Temple's inequality for a Coulomb-plus-quadratic potential in four dimensions

(a) A particle in four dimensions has H = −∇² + V with V = r² + 2/r (ħ²/2m = 1). E₀ is its lowest energy. Enclose E₀ from the mean and variance of H in simple states, with a proved bound on the next level.
(b) As in (a), with V = r² + 4/r.
(c) As in (a), with V = r² + 6/r.

Bounds are rounded outwards (lower ones down, upper ones up), and ρ is rounded down. Gaps and percentages come from the rounded numbers as printed.

(a) The ground state has no node, so work among radial states. Here ∇²ψ = ψ″ + 3ψ′/r, with weight r³.

Let E₁ be the next level in this sector. The harmonic potential V₀ = 49r²/64 has levels eₙ = (7/8)(4n + 4). Since
  r(V − V₀ − 9/5) = 15r³/64 − 9r/5 + 2 = (r − 8/5)²(15r/64 + 3/4) + 2/25 ≥ 0
min–max gives E₁ ≥ 7 + 9/5 = 44/5.

If E₁ ≥ ρ, then (H − E₀)(H − ρ) ≥ 0, so a state of mean energy η < ρ and variance σ² gives Temple's bounds η − σ²/(ρ − η) ≤ E₀ ≤ η. Take ρ = 44/5.

For ψ = φ = r e^(−2r), (H + 4)ψ = (r² + 12/r − 3/r²)φ. Averaging over the normalized φ², ⟨rⁿ⁺¹⟩/⟨rⁿ⟩ = (n + 6)/4, so ⟨1/r⁴⟩ = 32/15, ⟨1/r³⟩ = 16/15, ⟨1/r²⟩ = 4/5, ⟨1/r⟩ = 4/5, ⟨r⟩ = 3/2, ⟨r²⟩ = 21/8 and ⟨r⁴⟩ = 189/16. Then
  (ψ, (H + 4)ψ) = ⟨r² + 12/r − 3/r²⟩ = 21/8 + 48/5 − 12/5 = 393/40
  ‖(H + 4)ψ‖² = ⟨r⁴ + 24r − 6 + 144/r² − 72/r³ + 9/r⁴⟩ = 189/16 + 36 − 6 + 576/5 − 384/5 + 96/5 = 7953/80
so η = −4 + 393/40 = 233/40 and σ² = 7953/80 − (393/40)² = 4611/1600. Thus E₀ ≥ 233/40 − (4611/1600)/(44/5 − 233/40) = 5779/1190 > 4.85.

So 4.85 ≤ E₀ ≤ 5.83, a gap of 37% of the zero-point energy (2.66). Numerically (uncertified) E₀ ≈ 5.656. On the same scale the lower bound misses it by 30%, and the upper by 6.5%. With the numerical E₁ ≈ 9.488 for ρ, this state would give about 5.038 (uncertified).

(b) The harmonic potential V₀ = 16r²/25 has levels eₙ = (4/5)(4n + 4). Since
  r(V − V₀ − 27/8) = 9r³/25 − 27r/8 + 4 = (r − 5/3)²(9r/25 + 1/5) + (r − 89/48)² + 5/768 ≥ 0
min–max gives E₁ ≥ 32/5 + 27/8 = 391/40.

Take ρ = 39/4.

For ψ = φ = r³ e^(−3r), (H + 9)ψ = (r² + 31/r − 15/r²)φ. Averaging over the normalized φ², ⟨rⁿ⁺¹⟩/⟨rⁿ⟩ = (n + 10)/6, so ⟨1/r⁴⟩ = 3/7, ⟨1/r³⟩ = 3/7, ⟨1/r²⟩ = 1/2, ⟨1/r⟩ = 2/3, ⟨r⟩ = 5/3, ⟨r²⟩ = 55/18 and ⟨r⁴⟩ = 715/54. Then
  (ψ, (H + 9)ψ) = ⟨r² + 31/r − 15/r²⟩ = 55/18 + 62/3 − 15/2 = 146/9
  ‖(H + 9)ψ‖² = ⟨r⁴ + 62r − 30 + 961/r² − 930/r³ + 225/r⁴⟩ = 715/54 + 310/3 − 30 + 961/2 − 2790/7 + 675/7 = 50072/189
so η = −9 + 146/9 = 65/9 and σ² = 50072/189 − (146/9)² = 1004/567. Thus E₀ ≥ 65/9 − (1004/567)/(39/4 − 65/9) = 12463/1911 > 6.52.

So 6.52 ≤ E₀ ≤ 7.23, a gap of 30% of the zero-point energy (2.36). Numerically (uncertified) E₀ ≈ 7.125. On the same scale the lower bound misses it by 26%, and the upper by 4.4%. With the numerical E₁ ≈ 10.86 for ρ, this state would give about 6.735 (uncertified).

(c) The harmonic potential V₀ = 9r²/16 has levels eₙ = (3/4)(4n + 4). Since
  r(V − V₀ − 14/3) = 7r³/16 − 14r/3 + 6 = (7/16)r(r − 2)² + (7/4)(r − 11/6)² + 17/144 ≥ 0
min–max gives E₁ ≥ 6 + 14/3 = 32/3.

Take ρ = 32/3.

For ψ = φ = r³ e^(−3r), (H + 9)ψ = (r² + 33/r − 15/r²)φ. Averaging over the normalized φ², ⟨rⁿ⁺¹⟩/⟨rⁿ⟩ = (n + 10)/6, so ⟨1/r⁴⟩ = 3/7, ⟨1/r³⟩ = 3/7, ⟨1/r²⟩ = 1/2, ⟨1/r⟩ = 2/3, ⟨r⟩ = 5/3, ⟨r²⟩ = 55/18 and ⟨r⁴⟩ = 715/54. Then
  (ψ, (H + 9)ψ) = ⟨r² + 33/r − 15/r²⟩ = 55/18 + 22 − 15/2 = 158/9
  ‖(H + 9)ψ‖² = ⟨r⁴ + 66r − 30 + 1089/r² − 990/r³ + 225/r⁴⟩ = 715/54 + 110 − 30 + 1089/2 − 2970/7 + 675/7 = 58568/189
so η = −9 + 158/9 = 77/9 and σ² = 58568/189 − (158/9)² = 956/567. Thus E₀ ≥ 77/9 − (956/567)/(32/3 − 77/9) = 3095/399 > 7.75.

So 7.75 ≤ E₀ ≤ 8.56, a gap of 36% of the zero-point energy (2.22). Numerically (uncertified) E₀ ≈ 8.460. On the same scale the lower bound misses it by 32%, and the upper by 4.5%. With the numerical E₁ ≈ 12.14 for ρ, this state would give about 8.085 (uncertified).